Bound states of a network with four attractive vertices and four leads

The wires are AB, AE, AK, BC, BH, CD, CF, DE, EG, FH, FI, IJ, JK, KL of length 1. Half-infinite leads start at B, H and I (two of them). A continuous ψ has the energy ∫ψ′² + Σαψ(vertex)², with α = −2 at D; α = −1 at F, I and K; α = 0 at B, C, E, G, H and L; α = 1 at A and J. Count the levels λ = −κ² below the continuum, and bound them.

Bounds on λ and κ are rounded outwards (lower ones down, upper ones up), and for the supersolution κ coth κℓ is rounded down and κ/sinh κℓ up. Percentages and factors come from the printed bounds, and are rounded up.

For given vertex values, named after the vertices, the least energy is approached with ψ linear on the wires and nearly constant on the leads:

4A² + 3B² + 3C² + 3E² + 2F² + G² + 2H² + I² + 3J² + 2K² + L² − 2AB − 2AE − 2AK − 2BC − 2BH − 2CD − 2CF − 2DE − 2EG − 2FH − 2FI − 2IJ − 2JK − 2KL
= (G − E)² + (L − K)² + 2(E − A/2 − D/2)² − (1/2)(D + A + 2C)² + 2(H − B/2 − F/2)² + (I − F − J)² + 2(J − F/2 − K/2)² + (1/2)(K − 2A − F)² + 2(A − B/2 + C/2 − F/2)² + 2(B − C/4 − F/2)² + (35/8)(C − 6F/35)² − (57/35)F².

With two negative squares, there are exactly two negative levels.

Cutting every wire at its midpoint lowers all levels, and forcing ψ = 0 at a vertex's neighbours raises the lowest. Either way, each attractive vertex is left at the centre of a star, whose κ solves one equation.

vertex | cut star | pinned star
D | κ[2 tanh(κ/2)] = 2, κ ≤ 1.544 | unbound: Σ1/ℓ = 2 ≥ 2
F, K | κ[3 tanh(κ/2)] = 1, κ ≤ 0.84 | unbound: Σ1/ℓ = 3 ≥ 1
I | κ[2 + 2 tanh(κ/2)] = 1, κ ≤ 0.416 | unbound: Σ1/ℓ = 2 ≥ 1

So λ₁ ≥ −2.39. No pinned star binds, though the network does.

For given vertex values, the least energy plus κ²∫ψ² is a quadratic form. Its matrix Q has the diagonal α + κ×(leads) + Σκ coth κℓ and the off-diagonals −κ/sinh κℓ. At κ = 0.91, (κ coth κℓ, κ/sinh κℓ) is (1.261, 0.875) for ℓ = 1. Rounded down and applied to (5, 5, 15, 52, 16, 7, 12, 4, 3, 2, 4, 3), Q gives

A: 4.783×5 − 0.875×(5 + 16 + 4) = 2.04
B: 4.693×5 − 0.875×(5 + 15 + 4) = 2.465
C: 3.783×15 − 0.875×(5 + 52 + 7) = 0.745
D: 0.522×52 − 0.875×(15 + 16) = 0.019
E: 3.783×16 − 0.875×(5 + 52 + 12) = 0.153
F: 2.783×7 − 0.875×(15 + 4 + 3) = 0.231
G: 1.261×12 − 0.875×16 = 1.132
H: 3.432×4 − 0.875×(5 + 7) = 3.228
I: 3.342×3 − 0.875×(7 + 2) = 2.151
J: 3.522×2 − 0.875×(3 + 4) = 0.919
K: 2.783×4 − 0.875×(5 + 2 + 3) = 2.382
L: 1.261×3 − 0.875×4 = 0.283

Such a positive vector with no negative row (a supersolution) makes Q positive semidefinite, so λ₁ ≥ −0.8281. In general Q has one negative pivot for each level below −κ². Take the pivots from A to L.

At κ = 0.896 they are 4.76, 4.50, 3.59, 0.294, 0.929, 1.93, 0.227, 1.55, 1.79, 3.08, 1.18, 0.601, and at 0.895 the negative one is L's −3.2, so −0.8029 ≤ λ₁ ≤ −0.8010.
At κ = 0.176 they are 4.03, 2.96, 2.70, −0.346, 5.80, 1.86, 0.822, 1.25, 0.567, 1.27, 0.980, 0.00026, and at 0.175 the negative ones are D's −0.35 and L's −0.0069, so −0.03098 ≤ λ₂ ≤ −0.03062.

Against those upper bounds, κ² of the deepest cut stars overstates the binding energies by at most a factor of 3.0 and a factor of 24, and the supersolution, with κ set just above the numerical ground state's, overstates the first by at most 3.4%.

With R the inverse of the zero-energy form's matrix, changing one α by −1/Rᵥᵥ makes that form singular, and a level passes through zero.

vertex | α | Rᵥᵥ | the count becomes
A | 1 | 7/19 | 3 for α < −12/7 ≈ −1.71
B | 0 | 1/3 | 3 for α < −3
C | 0 | 4/19 | 3 for α < −19/4
D | −2 | −27/19 | 1 for α ≥ −35/27 ≈ −1.30
E | 0 | 4/19 | 3 for α < −19/4
F | −1 | −35/57 | 1 for α ≥ 22/35 ≈ 0.629
G | 0 | 23/19 | 3 for α < −19/23 ≈ −0.826
H | 0 | 5/19 | 3 for α < −19/5
I | −1 | −101/57 | 1 for α ≥ −44/101 ≈ −0.436
J | 1 | −5/57 | 1 for α ≥ 62/5
K | −1 | 67/57 | 3 for α < −124/67 ≈ −1.85
L | 0 | 124/57 | 3 for α < −57/124 ≈ −0.460